A Landau-level droplet of ten bosons at L = 16 with V₀ and V₂ repulsion: bounds from smaller clusters

Ten bosons in the plane are restricted to one Landau level, with orbitals of angular momentum 0, 1, 2, … and total angular momentum L = 16, which leaves 212 states. A pair of relative angular momentum m (even) has the energy V_m = 1 at m = 0, 0.25 at m = 2 and 0 beyond. Bound the least interaction energy E.

Bounds are rounded outwards (lower ones down, upper ones up), the certificate's constant down, and the first term of each S(x) up. Gaps come from the printed numbers.

The energy is Σ V_m n_m, where n_m ≥ 0 is the mean number of pairs with that m, so conditions on the n_m bound it from below. The m of the 45 pairs sum to 10/2 times the part of L that isn't in the centre of mass, so Σ m n_m ≤ 10·16/2 = 80, a mean m ≤ 16/9. The optimum, on the convex hull of V_m, is n₀ = 5 and n₂ = 40, with V₀ = 1 and V₂ = 0.25, so E ≥ 5·1 + 40·0.25 → 15.00.

The guiding-centre structure factor at wave number √x is a mean square. Averaged over directions, that says S(x) = 5 exp(x/2) + Σ n_m L_m(x) ≥ 0, with Laguerre's L_m. With the first term rounded up, that optimum has S(1.5) ≈ 10.59 + 5·1.000 + 40·(−0.875) ≈ −19.4. Imposing it at 19 points up to x = 5 gives 18.94, at n₀ ≈ 12.89, n₂ ≈ 24.23 and n₄ ≈ 7.89 (rounded afterwards). The rounded certificate is V_m ≥ 0.797 − 0.185 m + 0.203 L_m(1.5) for m = 0, 2, …, 16, so E ≥ 45·0.797 − 0.185·80 − 0.203·10.59 ≥ 18.91. The unrounded certificate, which isn't printed, proves the stronger 18.94.

Clusters give another bound. Let e_k(M) be the least energy of k particles with angular momentum M. Any k of the ten have the same energy per pair as the whole, and a mean internal M ≤ 16(k − 1)/9, so the lower convex hull of e_k over all M ≤ 16 bounds that energy. Only M near the mean are listed, but the hull also takes in the others, bounded by diagonalization or by the hull for k − 1.
k = 3, mean M ≤ 32/9: for M = 0 to 8, e₃ ≥ 3, 3, 1.875, 1.3125, 1.3125, 1.0312, 0.4367, 0.4367, 0.4367. The one internal state at M = 3 has (3 V₀ + 9 V₂)/4. The hull rests on M = 3 and 6, so E ≥ (45/3)·[(22/27)·1.3125 + (5/27)·0.4367] ≥ 17.25.
k = 4, mean M ≤ 16/3: for M = 1 to 10, e₄ ≥ 5.9999, 4.5, 3.75, 3, 2.9999, 2.2544, 1.9634, 1.4992, 1.4992, 1.3374. The hull rests on M = 4 and 8, so E ≥ (45/6)·[(2/3)·3 + (1/3)·1.4992] ≥ 18.74.
k = 5, mean M ≤ 64/9: for M = 3 to 12, e₅ ≥ 7.1875, 6.25, 5.3125, 5.0993, 4.6021, 3.8072, 3.5445, 2.9793, 2.9793, 2.5321. The hull rests on M = 5 and 8, so E ≥ (45/10)·[(8/27)·5.3125 + (19/27)·3.8072] ≥ 19.13.
k = 6, mean M ≤ 80/9: for M = 4 to 13, e₆ ≥ 10.5, 9.375, 8.25, 8.2499, 7.2158, 6.527, 5.9155, 5.625, 4.869, 4.869. The hull rests on M = 6 and 10, so E ≥ (45/15)·[(5/18)·8.25 + (13/18)·5.9155] ≥ 19.69.
k = 7, mean M ≤ 32/3: for M = 6 to 15, e₇ ≥ 13.125, 11.8125, 11.6642, 10.7319, 9.7579, 9.2081, 8.4173, 8.059, 7.2213, 7.097. The hull rests on M = 10 and 12, so E ≥ (45/21)·[(2/3)·9.7579 + (1/3)·8.4173] ≥ 19.95.
k = 8, mean M ≤ 112/9: for M = 8 to 16, e₈ ≥ 16, 15.9999, 14.7478, 13.6874, 12.9377, 12.3122, 11.3436, 10.9723, 10.0051. The hull rests on M = 8 and 14, so E ≥ (45/28)·[(7/27)·16 + (20/27)·11.3436] ≥ 20.17.

From above, the best single configuration, in the orbitals 0² 2⁸ (exponents are occupations), has n₀, n₂, …, n₁₄ ≈ 19.50, 15.00, 10.50, 0, 0, 0, 0, 0 and, from all its unrounded n_m, E ≤ 23.25. Diagonalization gives 15.30, 20.58, 8.00, 1.05, 0.06, 0.001, 1×10⁻⁵, 5×10⁻⁸ and E ≤ 20.45.
bound | largest matrix | E ≥ | gap/20.45 | time
pairs | 1 | 15.00 | 27% | –
pairs and S(x) | 1 | 18.94 | 7.4% | 5 ms
k = 3 | 10 | 17.25 | 16% | 10 ms
k = 4 | 23 | 18.74 | 8.4% | 10 ms
k = 5 | 47 | 19.13 | 6.5% | 10 ms
k = 6 | 136 | 19.69 | 3.7% | 20 ms
k = 7 | 131 | 19.95 | 2.4% | 20 ms
k = 8 | 186 | 20.17 | 1.4% | 20 ms

For L = 13 to 18, the best of these methods, rerun at each L, put E in [23.09, 23.38], [22.11, 22.51], [21.14, 21.60], [20.17, 20.45], [19.20, 19.72], [18.23, 18.55]. So it falls strictly on reaching L = 14, 15, 16, 17 and 18, where the lowest state can't be a centre-of-mass excitation.